Two-electron density-matrix bounds for triplet BeP⁻ at 3.3 Å, (8e, 8o)

The bond is stretched from 1.97 to 3.3 Å. H is the Coulomb Hamiltonian of 8 electrons in the 8 natural orbitals of a ³A₂ CASSCF/def2-SVP solution, with 6 inner orbitals (4 a₁, 1 b₁, 1 b₂) kept full. This finite model is defined by its integrals in double precision, and its lower bounds say nothing about the continuum.

Orbitals (C2v labels; main atomic weights):
1 (a₁): P 3sσ
2 (a₁): σ; P 3p 79%, Be 2p 10%
3 (a₁): Be 2sσ
4 (b₁), 5 (b₂): P 3pπ
6 (a₁): σ*; Be 2p 77%, P 3p 13%
7 (b₁), 8 (b₂): Be 2pπ

The determinant Φ with occupations |22211000⟩ and unpaired spins up lies at −355.1350 hartree. E is H's lowest triplet eigenvalue, in millihartree (mEh) from there, and −E will be called the correlation energy. How closely does each positivity condition bound E, and what does it forbid?

Energy bounds are rounded outwards (lower ones down, upper ones up). The gaps and percentages that follow come from the printed numbers, and are rounded down where marked ≥.

⟨H⟩ is linear in the one- and two-electron density matrices (the moments), so its minimum under conditions that every state obeys is a lower bound, here certified in interval arithmetic. The minimizing moments are called the optimum. With annihilators a, occupations n = a†a and their total N, ⟨B†B⟩ ≥ 0 for any linear combination B of monomials aa (D), a†a† (Q) or a†a (G). For aaa (T1) or a†aa (T2), the three-electron terms cancel in ⟨B†B + BB†⟩ ≥ 0. With S_z = S = 1, the sum rules are ⟨X(N↑ − 5)⟩ = ⟨X(N↓ − 3)⟩ = ⟨XS₊⟩ = 0 for X = 1 or a†a. They fix 10 ↑↑, 15 ↑↓ and 3 ↓↓ electron pairs, and 3, 15 and 10 hole pairs. The 876 distinct moments fill blocks of these sizes.
operators | A₁ | A₂ | B₁ | B₂
D, Q, ΔS_z = 0 | 24 | 8 | 16 | 16
D, Q, ΔS_z = ±1 | 8 | 4 | 8 | 8
G, ΔS_z = 0 | 48 | 16 | 32 | 32
G, ΔS_z = ±1 | 24 | 8 | 16 | 16
T1, ΔS_z = ±1/2 | 64 | 48 | 56 | 56
T1, ΔS_z = ±3/2 | 12 | 16 | 14 | 14
T2, ΔS_z = ±1/2 | 224 | 144 | 184 | 184
T2, ΔS_z = ±3/2 | 64 | 48 | 56 | 56

H couples Φ by V = 64 mEh to a function with occupations |22011020⟩ that lies Δ = 268 above it, so those two alone reach about Δ/2 − √(V² + Δ²/4) = −14. Full CI (584 ³A₂ functions) gives a state Ψ with the leading weights |22211000⟩ 0.877, |22011020⟩ 0.033, |22011002⟩ 0.033, |21211100⟩ 0.016, |20211200⟩ 0.015, |22011200⟩ 0.0067 and occupations 1.998, 1.938, 1.835, 1.000, 1.000, 0.079, 0.075, 0.075. Another triplet lies only about 22 mEh higher, so an optimum may resemble a mixture of states more than Ψ. Ψ proves E ≤ −46.657 and is numerically exact, so a lower bound's gap to that is its own slack. Among cheaper upper bounds, CISD (91 functions) gives −44.2, CISDT (280 functions) gives −45.32 and CISDTQ (496 functions) gives −46.639, with excitations counted by orbital occupations.

In the ladder, Pauli caps each spin orbital at one electron. An eigenvalue is the least value of a condition's mean square over B with coefficients of norm 1, and the last column has those below −10⁻⁵ of the next two conditions, at each optimum.
conditions | E ≥ | gap | gap over −E | seconds | eigenvalues
D | −2995 | 2948.343 | 6319% | 0.3 | Q −2.9, G −12
D+Pauli | −2013 | 1966.343 | 4214% | 0.4 | Q −1.0, G −4.9
DQ | −876 | 829.343 | 1778% | 0.4 | G −2.2, T1 −0.38
DG | −68.2 | 21.543 | 46% | 0.7 | Q −0.052, T1 −0.048
DQG | −59.00 | 12.343 | 26% | 0.8 | T1 −0.026, T2 −0.041
DQG+T1 | −54.54 | 7.883 | 17% | 1.1 | T2 −0.029
DQG+T2 | −47.000 | 0.343 | 0.74% | 7.6 | T1 −0.00074
DQG+T1+T2 | −46.980 | 0.323 | 0.69% | 8.3 | –

D alone lets orbital 1 [P 3sσ] hold 3.93 electrons, and Pauli closes 33% of the D gap.

The D+Pauli optimum violates Q, for example on orbital 1 [P 3sσ]. For B = a†₁↑a†₁↓, B†B = (1−n₁↑)(1−n₁↓) = 1 − n₁↑ − n₁↓ + n₁↑n₁↓ has the rounded mean 0.000 in Ψ, but −0.971 in that optimum. In all, Q closes 58% of the D+Pauli gap. Imposing this inequality alone gives E ≥ −1861, or 13% of the gain from Q.

The DQ optimum violates G, for example on orbitals 4 [P 3pπ] and 7 [Be 2pπ]. For B = a†₄↑a₇↓, B†B = (1−n₄↑)n₇↓ = n₇↓ − n₄↑n₇↓ has the rounded mean 0.000 in Ψ, but −1.466 in that optimum. In all, G closes 99% of the DQ gap. Imposing this inequality alone gives E ≥ −857, or 2.3% of the gain from G. All of G on these 2 orbitals gives E ≥ −819, or 7.0% of that gain.

The DG optimum violates Q, for example on orbital 4 [P 3pπ]. For B = a†₄↑a†₄↓, B†B = (1−n₄↑)(1−n₄↓) = 1 − n₄↑ − n₄↓ + n₄↑n₄↓ has the mean 0.001 in Ψ, but −0.008 in that optimum. In all, Q closes 43% of the DG gap. Imposing this inequality alone gains next to nothing.

The DQG optimum violates T1, for example on orbitals 2 [σ], 3 [Be 2sσ] and 7, 8 [Be 2pπ]. Take B₁ = a₈↑a₇↑a₂↓ and B₂ = a₈↑a₇↑a₃↓ (braces are anticommutators).
rounded mean of | Ψ | DQG
{B₁†, B₁} = n₂↓n₇↑n₈↑ + (1−n₂↓)(1−n₇↑)(1−n₈↑) = 1 − n₂↓ − n₇↑ − n₈↑ + n₂↓n₇↑ + n₂↓n₈↑ + n₇↑n₈↑ | 0.0297 | 0.1150
{B₂†, B₂} = n₃↓n₇↑n₈↑ + (1−n₃↓)(1−n₇↑)(1−n₈↑) | 0.0117 | 0.0332
{B₁†, B₂} = [n₇↑n₈↑ − (1−n₇↑)(1−n₈↑)]a†₂↓a₃↓ = −(1 − n₇↑ − n₈↑)a†₂↓a₃↓ | 0.0145 | 0.0659
In the last column the cross term's size exceeds the Cauchy–Schwarz limit √(0.1150×0.0332) = 0.0618. For B = B₁ − 2B₂, ⟨B†B + BB†⟩ = 0.1150 + 4×0.0332 − 4×0.0659 = −0.0158, against 0.0185 in Ψ. In all, T1 closes 36% of the DQG gap. Imposing this 2×2 block alone gains next to nothing. All of T1 on these 4 orbitals gives E ≥ −58.96, or 0.9% of the gain from T1.

The DQG optimum violates T2, for example on orbitals 2 [σ], 3 [Be 2sσ] and 6 [σ*]. Take B₁ = a†₃↓a₆↑a₂↑ and B₂ = a†₆↓a₆↑a₃↑.
rounded mean of | Ψ | DQG
{B₁†, B₁} = n₂↑(1−n₃↓)n₆↑ + (1−n₂↑)n₃↓(1−n₆↑) = n₃↓ − n₂↑n₃↓ + n₂↑n₆↑ − n₃↓n₆↑ | 0.010 | 0.022
{B₂†, B₂} = n₃↑n₆↑(1−n₆↓) + (1−n₃↑)(1−n₆↑)n₆↓ | 0.015 | 0.005
{B₁†, B₂} = −[n₆↑ + (1−n₆↑)]a†₂↑a†₆↓a₃↓a₃↑ = −a†₂↑a†₆↓a₃↓a₃↑ | 0.005 | 0.016
In the last column the cross term's size exceeds the Cauchy–Schwarz limit √(0.022×0.005) = 0.010. For B = B₁ − 2B₂, ⟨B†B + BB†⟩ = 0.022 + 4×0.005 − 4×0.016 = −0.022, against 0.050 in Ψ. In all, T2 closes 97% of the DQG gap. Imposing this 2×2 block alone gives E ≥ −58.98, or 0.2% of the gain from T2. All of T2 on these 3 orbitals gives E ≥ −57.43, or 13% of that gain.

The DQG+T1 optimum violates T2, for example on orbitals 2 [σ], 3 [Be 2sσ] and 6 [σ*]. Take B₁ = a†₃↑a₆↓a₂↓ and B₂ = a†₃↑a₃↓a₂↓.
rounded mean of | Ψ | DQG+T1
{B₁†, B₁} = n₂↓(1−n₃↑)n₆↓ + (1−n₂↓)n₃↑(1−n₆↓) = n₃↑ − n₂↓n₃↑ + n₂↓n₆↓ − n₃↑n₆↓ | 0.0155 | 0.0841
{B₂†, B₂} = n₂↓(1−n₃↑)n₃↓ + (1−n₂↓)n₃↑(1−n₃↓) | 0.0016 | 0.0041
{B₁†, B₂} = [n₂↓(1−n₃↑) − (1−n₂↓)n₃↑]a†₆↓a₃↓ = (n₂↓ − n₃↑)a†₆↓a₃↓ | 0.0032 | 0.0240
In the last column the cross term's size exceeds the Cauchy–Schwarz limit √(0.0841×0.0041) = 0.0186. For B = B₁ − 3B₂, ⟨B†B + BB†⟩ = 0.0841 + 9×0.0041 − 6×0.0240 = −0.0230, against 0.0107 in Ψ. In all, T2 closes 96% of the DQG+T1 gap. Imposing this 2×2 block alone gains next to nothing. All of T2 on these 3 orbitals gives E ≥ −53.42, or 15% of the gain from T2.

The optima's moments, here and above, are uncertified. In this selection, n with no arrow counts both spins, and S is an orbital's spin.
rounded mean of | Ψ | DQG+T1+T2 | DQG+T1 | DQG | DQ
n₁ | 1.998 | 1.997 | 1.990 | 1.989 | 1.000
n₂ | 1.938 | 1.922 | 1.801 | 1.776 | 1.000
n₃ | 1.835 | 1.826 | 1.744 | 1.737 | 1.000
n₄, n₅ | 1.000 | 1.007 | 1.054 | 1.054 | 1.000
n₆ | 0.079 | 0.082 | 0.114 | 0.121 | 1.000
n₇, n₈ | 0.075 | 0.080 | 0.122 | 0.134 | 1.000
a†₇↑a†₇↓a₃↓a₃↑ | −0.176 | −0.176 | −0.175 | −0.184 | −0.071
a†₆↑a†₆↓a₂↓a₂↑ | −0.124 | −0.123 | −0.134 | −0.141 | −0.251
a†₆↑a†₆↓a₃↓a₃↑ | −0.077 | −0.077 | −0.108 | −0.129 | −0.280
S₄·S₅ | 0.249 | 0.246 | 0.222 | 0.221 | 0.063
S₂·S₃ | −0.006 | −0.007 | −0.011 | −0.007 | −0.418

So −46.980 ≤ E ≤ −46.657. CISD provably holds at least 44.2/59.00 ≥ 74.9% of the correlation energy by DQG, and 44.2/46.980 ≥ 94.0% by DQG+T1+T2.